Solvable potentials from below for a quartic single well

(a) A particle on the line has H = −d²/dx² + V with V = x⁴/2 − x³/4 + x (ħ²/2m = 1). E₀ < E₁ < … are its levels. Bound the first levels from below, each by its own solvable potential, and enclose the spacing E₁ − E₀.
(b) As in (a), with V = x⁴/2 − x³/4 + 2x.

Bounds are rounded outwards (lower ones down, upper ones up). Percentages and bounds on E₁ − E₀ come from the rounded numbers as printed.

(a) By the min–max principle, V ≥ V₀ + C everywhere puts each level at least C above the matching level of V₀. The best V₀ can differ for each n.

Level n = 0. The harmonic potential V₀ = 16x²/25 + 96x/125 has levels eₙ = (4/5)(2n + 1) − 144/625. Since
  V − V₀ + 7/25 = x⁴/2 − x³/4 − 16x²/25 + 29x/125 + 7/25 = (1/2)(x² − x/4 − 7/10)² + (23/800)(x + 114/115)² + 97/14375 ≥ 0
min–max gives E₀ ≥ 356/625 − 7/25 = 181/625.

Level n = 1. The harmonic potential V₀ = 49x²/36 + 49x/72 has levels eₙ = (7/6)(2n + 1) − 49/576. Since
  V − V₀ + 41/40 = x⁴/2 − x³/4 − 49x²/36 + 23x/72 + 41/40 = (1/2)(x² − x/4 − 7/5)² + (11/1440)(x − 2)² + 13/900 ≥ 0
min–max gives E₁ ≥ 1967/576 − 41/40 = 6883/2880.

Level n = 2. The harmonic potential V₀ = 16x²/9 + 16x/27 has levels eₙ = (4/3)(2n + 1) − 4/81. Since
  V − V₀ + 7/4 = x⁴/2 − x³/4 − 16x²/9 + 11x/27 + 7/4 = (1/2)(x² − x/4 − 11/6)² + (7/288)(x − 22/21)² + 97/2268 ≥ 0
min–max gives E₂ ≥ 536/81 − 7/4 = 1577/324.

Upper bounds. The eigenvalues of H on any two-dimensional subspace, its Ritz values, lie above E₀ and E₁ in turn. Take φ = e^(−2(x + 1/12)²/3) and the orthogonal χ = (x + 1/12)φ. Matrix elements are taken as (g, Hh) = ∫(g′h′ + Vgh). Averaging over the normalized φ², x is Gaussian with mean −1/12 and variance 3/8, so ⟨x⟩ = −1/12, ⟨x²⟩ = 55/144, ⟨x³⟩ = −163/1728, ⟨x⁴⟩ = 9073/20736, ⟨x⁵⟩ = −44281/248832 and ⟨x⁶⟩ = 2493991/2985984. Then
  (φ, Hφ) = ⟨x⁴/2 − x³/4 + 16x²/9 + 35x/27 + 1/81⟩ = 9073/41472 + 163/6912 + 55/81 − 35/324 + 1/81 = 34243/41472
  (φ, Hχ) = ⟨x⁵/2 − 5x⁴/24 + 253x³/144 + 13x²/9 − 131x/108 − 107/972⟩ = −44281/497664 − 45365/497664 − 41239/248832 + 715/1296 + 131/1296 − 107/972 = 907/4608
  (χ, Hχ) = ⟨x⁶/2 − x⁵/6 + 167x⁴/96 + 2749x³/1728 − 131x²/54 − 1685x/3888 + 11449/11664⟩ = 2493991/5971968 + 44281/1492992 + 1515191/1990656 − 448087/2985984 − 7205/7776 + 1685/46656 + 11449/11664 = 127123/110592
  ‖χ‖² = ⟨x² + x/6 + 1/144⟩ = 55/144 − 1/72 + 1/144 = 3/8
The Ritz values solve (E − 34243/41472)(E − 127123/41472) = 822649/7962624, so E₀ ≤ 80683/41472 − √((215/192)² + 822649/7962624) < 0.79 and E₁ ≤ 80683/41472 + √((215/192)² + 822649/7962624) < 3.12.

So 0.28 ≤ E₀ ≤ 0.79 and 2.38 ≤ E₁ ≤ 3.12, which gives 1.59 ≤ E₁ − E₀ ≤ 2.84. Numerically (not certified) the levels are 0.739, 3.059 and 5.937, so the lower bounds 0.28, 2.38 and 4.86 miss by 20%, 29% and 46% of the first spacing.

(b) Level n = 0. The harmonic potential V₀ = x² + 3x/2 has levels eₙ = (2n + 1) − 9/16. Since
  V − V₀ + 4/5 = x⁴/2 − x³/4 − x² + x/2 + 4/5 = (1/2)(x² − x/4 − 6/5)² + (1/8)(x + 4/5)² + 7x²/160 ≥ 0
min–max gives E₀ ≥ 7/16 − 4/5 = −29/80.

Level n = 1. The harmonic potential V₀ = 25x²/16 + 25x/16 has levels eₙ = (5/4)(2n + 1) − 25/64. Since
  V − V₀ + 4/3 = x⁴/2 − x³/4 − 25x²/16 + 7x/16 + 4/3 = (1/2)(x² − x/4 − 13/8)² + (1/32)(x + 1/2)² + 1/192 ≥ 0
min–max gives E₁ ≥ 215/64 − 4/3 = 389/192.

Level n = 2. The harmonic potential V₀ = 49x²/25 + 196x/125 has levels eₙ = (7/5)(2n + 1) − 196/625. Since
  V − V₀ + 11/5 = x⁴/2 − x³/4 − 49x²/25 + 54x/125 + 11/5 = (1/2)(x² − x/4 − 2)² + (7/800)(x − 136/35)² + 297/4375 ≥ 0
min–max gives E₂ ≥ 4179/625 − 11/5 = 2804/625.

Upper bounds. Take φ = e^(−3(x + 1/4)²/4) and the orthogonal χ = (x + 1/4)φ. Averaging over the normalized φ², x is Gaussian with mean −1/4 and variance 1/3, so ⟨x⟩ = −1/4, ⟨x²⟩ = 19/48, ⟨x³⟩ = −17/64, ⟨x⁴⟩ = 355/768, ⟨x⁵⟩ = −481/1024 and ⟨x⁶⟩ = 32729/36864. Then
  (φ, Hφ) = ⟨x⁴/2 − x³/4 + 9x²/4 + 25x/8 + 9/64⟩ = 355/1536 + 17/256 + 57/64 − 25/32 + 9/64 = 841/1536
  (φ, Hχ) = ⟨x⁵/2 − x⁴/8 + 35x³/16 + 59x²/16 − 37x/64 − 87/256⟩ = −481/2048 − 355/6144 − 595/1024 + 1121/768 + 37/256 − 87/256 = 25/64
  (χ, Hχ) = ⟨x⁶/2 + 69x⁴/32 + 271x³/64 − 37x²/32 − 79x/64 + 841/1024⟩ = 32729/73728 + 8165/8192 − 4607/4096 − 703/1536 + 79/256 + 841/1024 = 4553/4608
  ‖χ‖² = ⟨x² + x/2 + 1/16⟩ = 19/48 − 1/8 + 1/16 = 1/3
The Ritz values solve (E − 841/1536)(E − 4553/1536) = 1875/4096, so E₀ ≤ 899/512 − √((29/24)² + 1875/4096) < 0.38 and E₁ ≤ 899/512 + √((29/24)² + 1875/4096) < 3.15.

So −0.37 ≤ E₀ ≤ 0.38 and 2.02 ≤ E₁ ≤ 3.15, which gives 1.64 ≤ E₁ − E₀ ≤ 3.52. Numerically (not certified) the levels are 0.302, 3.044 and 5.963, so the lower bounds −0.37, 2.02 and 4.48 miss by 25%, 37% and 54% of the first spacing.